Quantum Max Cut on a graph with 7 vertices and 13 edges

On 7 qubits, hᵢⱼ = (1 − SWAPᵢⱼ)/2 projects on a singlet. Bound the top eigenvalue λ of Σ hᵢⱼ over the 13 edges 1–2, 1–3, 2–3, 2–6, 3–4, 3–5, 3–6, 4–5, 4–6, 4–7, 5–6, 5–7, 6–7.

Bounds are rounded outwards (lower ones down, upper ones up). Percentages come from the printed bounds, and the share of λ that the matching achieves is rounded down.

Any state's score bounds λ from below. A maximum cut, {1,3,6,7} | {2,4,5}, misses 1–3, 3–6, 4–5, 6–7, and scores 9/2 as a product state. Singlets on the matching 2–6, 3–5, 4–7 leave 1/4 on the other edges, and score 3 + 10/4 = 5.5.

From above, a star of d edges has Σh ≤ (d+1)/2, so the positive parts of 2⟨h⟩ − 1 form a fractional matching. Its dual, yᵢ + yⱼ ≥ 1 with y = 1/2 on every vertex, gives λ ≤ (13 + 3.5)/2 = 8.25.

Squares of Hermitian operators are nonnegative, and expand by h² = h and {hᵢⱼ, hᵢₖ} = (hᵢⱼ + hᵢₖ − hⱼₖ)/2. Images are under (4 5).
  (4 − 2h₁₂ − h₂₃ − 3h₂₆)² = 16 − 8h₁₂ − 4.5h₂₃ − 10.5h₂₆ − h₁₃ − 3h₁₆ − 1.5h₃₆, weight 14
  (8 − 3h₁₃ − 4(h₃₄ + h₃₅) − 2h₃₆)² = 64 − 24h₁₃ − 30(h₃₄ + h₃₅) − 17h₃₆ − 6(h₁₄ + h₁₅) − 3h₁₆ − 8h₄₅ − 4(h₄₆ + h₅₆), weight 4
  (5 − 3(h₃₄ + h₄₅ + h₄₇) − 2h₄₆)² = 25 − 9(h₃₄ + h₄₅ + h₄₇) − 7h₄₆ − 4.5(h₃₅ + h₃₇ + h₅₇) − 3(h₃₆ + h₅₆ + h₆₇), weight 11, 2 images
  (7 − 3(h₂₆ + h₃₆ + h₄₆ + h₅₆ + h₆₇))² = 49 − 15(h₂₆ + h₃₆ + h₄₆ + h₅₆ + h₆₇) − 4.5(h₂₃ + h₂₄ + h₂₅ + h₂₇ + h₃₄ + h₃₅ + h₃₇ + h₄₅ + h₄₇ + h₅₇), weight 11
  (5 − 3(h₄₇ + h₅₇) − 2h₆₇)² = 25 − 13.5(h₄₇ + h₅₇) − 10h₆₇ − 4.5h₄₅ − 3(h₄₆ + h₅₆), weight 9
  (3 − 2(h₁₂ + h₁₃ + h₂₃))² = 9 − 6(h₁₂ + h₁₃ + h₂₃), weight 35
The weighted sum is ≥ 0, with constant 14×16 + 4×64 + 2×11×25 + 11×49 + 9×25 + 35×9 = 2109. Dropping non-edges, each coefficient of −h should reach 320:
  1–2: 14×8 + 35×6 = 322
  1–3: 14×1 + 4×24 + 35×6 = 320
  2–3: 14×4.5 + 11×4.5 + 35×6 = 322.5
  2–6: 14×10.5 + 11×15 = 312, short by 8
  3–4, 3–5: 4×30 + 11×9 + 2×11×4.5 = 318, short by 2 each
  3–6: 14×1.5 + 4×17 + 2×11×3 + 11×15 = 320
  4–5: 4×8 + 2×11×9 + 11×4.5 + 9×4.5 = 320
  4–6, 5–6: 4×4 + 11×7 + 11×3 + 11×15 + 9×3 = 318, short by 2 each
  4–7, 5–7: 11×9 + 2×11×4.5 + 9×13.5 = 319.5, short by 0.5 each
  6–7: 2×11×3 + 11×15 + 9×10 = 321
Since h ≤ 1, λ ≤ (2109 + 17)/320 < 6.6438.

Diagonalization certifies 6.16092 ≤ λ ≤ 6.16093. Measured from the lower end, the stars are 34% off and these squares 7.8%. At level k of a hierarchy, a semidefinite program finds the best sum of squares of degree-k polynomials in Paulis or swaps:
  Pauli level 1 (16 moments): λ ≤ 7.6918, 25% off
  swap level 1 (81 moments): λ ≤ 6.3017, 2.3% off
  Pauli level 2 (81 moments): λ ≤ 6.2675, 1.7% off
  swap level 2 (141 moments, 0.6 s): λ ≤ 6.16093, <0.001% off

Uncertified ⟨h⟩ at swap level 1 (in brackets, the top eigenstate), for one edge of each symmetry class: 0.64 (0.48) on 1–2, 0.56 (0.57) on 1–3, 0.26 (0.33) on 2–3, 0.77 (0.86) on 2–6, 0.61 (0.64) on 3–4, 0.28 (0.29) on 3–6, 0.14 (0.00) on 4–5, 0.41 (0.31) on 4–6, 0.65 (0.73) on 4–7, 0.30 (0.28) on 6–7. The relaxation puts 7.741 on the 21 pairs within {1…7}, where a total spin ≥ 1/2 allows (7 − 1)(7 + 3)/8 = 7.5. That constraint alone gives 6.2320, closing 50% of the gap. Summed before rounding, the relaxation puts 4.069 on 3–4, 3–5, 3–6, 4–5, 4–6, 4–7, 5–6, 5–7, 6–7, whose top eigenvalue is ≈ 4.000. That constraint alone gives 6.2892, closing 9% of the gap.

Total spin 7/2 scores 0. For each lower total spin S, the top eigenvalue, and its bound from swap level 1 with ⟨hS²⟩ = S(S+1)⟨h⟩ imposed:
  S = 5/2, irrep [6,1], dimension 7 − 1 = 6: x/2 ≈ 3.162, where x³ − 11x² + 34x − 28 = 0; bound 3.162
  S = 3/2, irrep [5,2], dimension 21 − 7 = 14: 5.199; bound 5.229
  S = 1/2, irrep [4,3], dimension 35 − 21 = 14: 6.161; bound 6.213
Only S = 1/2 has a bound reaching λ.

By the printed squares alone, the matching achieves 5.5/6.6438 ≥ 82.7% of λ.